Ground-state bootstrap of three planar rotors with ferromagnetic coupling

The angles φⱼ have period 2π, and nⱼ = −i ∂/∂φⱼ has no cut-off. H = n₁² + n₂² + n₃² + V, with
  V = −4 cos(φ₁ − φ₃) − 4 cos(φ₁ − φ₂) + cos 3φ₁ + cos 3φ₂ + cos 3φ₃.
Bound the ground energy E₀ on both sides.

Bounds are rounded outwards (lower ones down, upper ones up). Gaps and growth factors come from the printed numbers.

The ground state is invariant under (φ₁, φ₂, φ₃) → (−φ₁, −φ₂, −φ₃) and (φ₂, φ₃) → (φ₃, φ₂). For an angle θ, write i[H, θ] = 2κm with [θ, m] = i, and V′ = i[m, V]. The stationarity of m sin tθ is the recursion 2κt⟨m cos tθ m⟩ = ⟨V′ sin tθ⟩ − ½κt³⟨cos tθ⟩. For instance, at t = 1:
  θ = 3φ₁: κ = 9, m = (1/3)n₁, V′ = (4 sin(φ₁ − φ₃) + 4 sin(φ₁ − φ₂) − 3 sin 3φ₁)/3
    ⟨m cos θ m⟩ = (−3 − 27⟨cos 3φ₁⟩ + 4⟨cos(2φ₁ + φ₂)⟩ + 4⟨cos(2φ₁ + φ₃)⟩ − 4⟨cos(4φ₁ − φ₃)⟩ − 4⟨cos(4φ₁ − φ₂)⟩ + 3⟨cos 6φ₁⟩)/108
  θ = φ₁ − φ₃: κ = 2, m = 0.5n₁ − 0.5n₃, V′ = 4 sin(φ₁ − φ₃) + 2 sin(φ₁ − φ₂) − 1.5 sin 3φ₁ + 1.5 sin 3φ₃
    ⟨m cos θ m⟩ = (8 − 4⟨cos(φ₁ − φ₃)⟩ + 4⟨cos(φ₂ − φ₃)⟩ − 3⟨cos(2φ₁ + φ₃)⟩ − 3⟨cos(φ₁ + 2φ₃)⟩ − 8⟨cos(2φ₁ − 2φ₃)⟩ − 4⟨cos(2φ₁ − φ₂ − φ₃)⟩ + 3⟨cos(4φ₁ − φ₃)⟩ + 3⟨cos(φ₁ − 4φ₃)⟩)/16
  θ = 3φ₂: κ = 9, m = (1/3)n₂, V′ = (−4 sin(φ₁ − φ₂) − 3 sin 3φ₂)/3
    ⟨m cos θ m⟩ = (−3 + 4⟨cos(φ₁ + 2φ₂)⟩ − 27⟨cos 3φ₂⟩ − 4⟨cos(φ₁ − 4φ₂)⟩ + 3⟨cos 6φ₂⟩)/108

For a real periodic F, H is the local energy ε = (H exp F)/exp F plus a positive form in the operators ∂ⱼ − ∂ⱼF. Take
  F = 0.6 cos(φ₁ − φ₃) + 0.6 cos(φ₁ − φ₂) − 0.1 cos 3φ₁ − 0.1 cos 3φ₂ − 0.1 cos 3φ₃
  ∂₁F = −0.6 sin(φ₁ − φ₃) − 0.6 sin(φ₁ − φ₂) + 0.3 sin 3φ₁
  ∂₂F = 0.6 sin(φ₁ − φ₂) + 0.3 sin 3φ₂
  ∂₃F = 0.6 sin(φ₁ − φ₃) + 0.3 sin 3φ₃
  ε = −0.855 − 2.8 cos(φ₁ − φ₃) − 2.8 cos(φ₁ − φ₂) − 0.36 cos(φ₂ − φ₃) + 0.1 cos 3φ₁ + 0.18 cos(2φ₁ + φ₂) + 0.18 cos(2φ₁ + φ₃) + 0.18 cos(φ₁ + 2φ₂) + 0.18 cos(φ₁ + 2φ₃) + 0.1 cos 3φ₂ + 0.1 cos 3φ₃ + 0.36 cos(2φ₁ − 2φ₃) + 0.36 cos(2φ₁ − φ₂ − φ₃) + 0.36 cos(2φ₁ − 2φ₂) − 0.18 cos(4φ₁ − φ₃) − 0.18 cos(4φ₁ − φ₂) − 0.18 cos(φ₁ − 4φ₃) − 0.18 cos(φ₁ − 4φ₂) + 0.045 cos 6φ₁ + 0.045 cos 6φ₂ + 0.045 cos 6φ₃
A sum of squares proves ε ≥ −6.4, so E₀ ≥ −6.4.

At level L, an operator O combines products of up to L of V's exponentials, and of up to L − 1 with one nⱼ. Every state has ⟨O†O⟩ ≥ 0, and the ground state is stationary and has ⟨O†[H, O]⟩ ≥ 0 too. The least and greatest ⟨H⟩ that they allow bound E₀, by exactly checked semidefinite duals. The gap is from the lower bound to the best trial energy, relative to the energy gained from V, −E₀ ≈ 4.71.

L | operators | lower, from ⟨O†O⟩ alone | lower | upper | gap | seconds
1 | 14 | −5.75 | −5.30 | none | 0.13 | 0.2
2 | 94 | −4.740 | −4.728 | 0.76 | 0.0040 | 15

Trial states give E₀ ≤ −4.31 (a product state) and E₀ ≤ −4.709 (all |nⱼ| ≤ 9). With constraints left out at level 2:

restriction | lower | distance from the best trial energy grows by
⟨O†[H, O]⟩ ≥ 0 only at level 1, stationarity kept | −4.737 | ×1.5
no product of two exponentials | −4.83 | ×6.4
no new operator uses 3φ₁ | −4.764 | ×2.9

The constraints bound other means too. The last two columns are uncertified.

mean of | certified at level 2, with ⟨H⟩ ≤ the trial energy | an optimum of ⟨O†O⟩ ≥ 0 at level 1 | product state
cos(φ₁ − φ₂) | [0.766, 0.784] | 0.78 | 0.76
cos 3φ₁ | [−0.280, −0.201] | −0.44 | −0.36
cos 3φ₂ | [−0.224, −0.175] | −0.40 | −0.28
n₁² | [0.82, 0.93] | 0.70 | 1.06

Second-order perturbation theory gives −8.17, which is provably too low. The harmonic approximation min V + ½Σω, with min V ≈ −11 and ω ≈ 4.24, 5.10, 6.48, gives −3.09, which is provably too high.